How many s, p, d and f electrons does U⁵⁰⁺ have?

U⁵⁰⁺ (molybdenum-like uranium) has 42 electrons and a fixed nucleus, with H = Σᵢ(−½∇ᵢ² − 92/rᵢ) + W (continuum, nonrelativistic, atomic units), where W sums 1/rᵢⱼ over 861 pairs. Let n count the electrons with orbital angular momentum l. Bound ⟨n⟩ in an exact ground state, of energy E.

Bounds are rounded outwards (lower ones down, upper ones up). The gap and percentages come from the printed numbers.

The Hartree–Fock determinant [Kr] 4d⁶ ⁵D gives E ≤ −23902. So for any number t, a lower bound L on H + tn gives, in the ground state, t⟨n⟩ ≥ L − E ≥ L + 23902. Smearing the 42 electrons to Gaussians of width s lowers their repulsion, and their difference from a screening charge (charges q shaped like exp(−r²/a²)) has a positive Coulomb energy. Dropping that square gives Onsager's inequality W ≥ Σᵢu(rᵢ) − D, with u(r) = maxₛ[Σq erf(r/√(a² + s²))/r − 1/(√(2π)s)] and D = ΣΣqq′/√(π(a² + a′²)). That leaves independent electrons, whose lowest levels we add up. At t = 0, (q, a) = (1.6, 0.016), (5.5, 0.043), (16.2, 0.11), (18.5, 0.27) gives D ≤ 4836.15 (the unrounded sum of self-energies near 63.8, 281, 952, 506 and cross terms near 216, 263, 123, 851, 420, 1160). At a few radii, with one term for each Gaussian and the smeared electron's self-energy last, adding the terms as rounded:

r | best s | u(r) | screened charge 92 − ru
0.01 | 0.011 | 85 + 137 + 165 + 77 − 36 = 428 | 87.7
0.02 | 0.014 | 65 + 129 + 163 + 77 − 28 = 406 | 83.9
0.05 | 0.023 | 31.6 + 93.8 + 152.5 + 76.2 − 17.3 = 336.8 | 75.2
0.1 | 0.037 | 16.0 + 54.3 + 125.9 + 73.3 − 10.8 = 258.7 | 66.1
0.2 | 0.066 | 8.0 + 27.5 + 78.8 + 63.9 − 6.0 = 172.2 | 57.6
0.5 | 0.18 | 3.20 + 11.00 + 32.37 + 35.91 − 2.22 = 80.26 | 51.9

Lower bounds on the filled levels of −½∇² − 92/r + u are 1s² −3818.64, 2s² −746.05, 2p⁶ −727.00, 3s² −256.60, 3p⁶ −247.27, 3d¹⁰ −229.67, 4s² −120.91, 4p⁶ −116.55, 4d⁶ −108.60, so E ≥ −19377.62 − 4836.15 ≥ −24214. That gap, 312 or 1.3% of the upper bound's size, gets divided by t, so t can't be small, while a large t distorts the atom.

The term tn shifts every level of one l by t, so t > 0 bounds the count from below and t < 0 from above. Each time the screening is refitted and the levels are refilled. An l that the determinant leaves empty is only lowered. The table has the best t of a round series, and, if that gives information, a smaller and a larger one.

l | t | L | count
s | 70 | −23769 | ≥ 1.9
s | 150 | −23292 | ≥ 4.0
s | 300 | −22692 | ≥ 4.0
s | −50 | −24637 | ≤ 14.7
s | −100 | −25247 | ≤ 13.5
s | −200 | −27192 | ≤ 16.5
p | 70 | −23306 | ≥ 8.5
p | 150 | −22348 | ≥ 10.3
p | 300 | −21443 | ≥ 8.1
p | −30 | −24754 | ≤ 28.4
p | −70 | −25643 | ≤ 24.9
p | −150 | −27702 | ≤ 25.4
d | 70 | −23453 | ≥ 6.4
d | 150 | −22763 | ≥ 7.5
d | 300 | −22712 | ≥ 3.9
d | −70 | −25642 | ≤ 24.9
d | −150 | −27562 | ≤ 24.4
d | −300 | −31942 | ≤ 26.8
f | −70 | −24976 | ≤ 15.4
f | −150 | −26096 | ≤ 14.7
f | −300 | −29952 | ≤ 20.2

With the s levels lowered by 100, (q, a) = (2.3, 0.018), (7.5, 0.055), (20.3, 0.14), (11, 0.52) gives D ≤ 4344.89 and, per electron, the lower bounds 1s² −3933.63, 2s² −860.87, 2p⁶ −742.11, 3s² −369.31, 3p⁶ −260.18, 3d¹⁰ −243.04, 4s² −229.94, 5s² −175.00, 6s² −148.68, 7s² −134.22, 4p⁶ −125.72, so H + tn ≥ −20901.76 − 4344.89 ≥ −25247. Compared with t = 0, the filling has 2 more in 5s, 2 more in 6s and 2 more in 7s, with 6 fewer in 4d. Hence the s count is ≤ (−25247 + 23902)/(−100) ≤ 13.5.

With the p levels lowered by 70, (q, a) = (1.8, 0.016), (6.9, 0.048), (19.4, 0.13), (13.6, 0.38) gives D ≤ 4583.77 and, per electron, the lower bounds 1s² −3824.56, 2p⁶ −804.58, 2s² −753.67, 3p⁶ −324.07, 3s² −263.27, 3d¹⁰ −236.85, 4p⁶ −190.88, 5p⁶ −139.93, 4s² −125.15, so H + tn ≥ −21058.56 − 4583.77 ≥ −25643. Compared with t = 0, the filling has 6 more in 5p, with 6 fewer in 4d. Hence the p count is ≤ (−25643 + 23902)/(−70) ≤ 24.9.

With the d levels lowered by 150, (q, a) = (2, 0.017), (7.4, 0.052), (18.4, 0.13), (13.9, 0.34) gives D ≤ 4721.38 and, per electron, the lower bounds 1s² −3820.74, 2s² −748.80, 2p⁶ −729.70, 3d¹⁰ −382.88, 4d¹⁰ −261.02, 3s² −259.84, 3p⁶ −250.52, 5d⁴ −215.22, so H + tn ≥ −22839.96 − 4721.38 ≥ −27562. Compared with t = 0, the filling has 4 more in 4d and 4 more in 5d, with 2 fewer in 4s and 6 fewer in 4p. Hence the d count is ≤ (−27562 + 23902)/(−150) ≤ 24.4.

Taking the best rows, and that each count lies between 0 and 42:

l | determinant | certified
s | 2 + 2 + 2 + 2 | 4.0 to 13.5
p | 6 + 6 + 6 | 10.3 to 24.9
d | 10 + 6 | 7.5 to 24.4
f | 0 | 0.0 to 14.7

The lower bounds account for 21.8 of the 42 electrons, or 52%. The table shows a positive mean count for s, p and d, and leaves that open for f.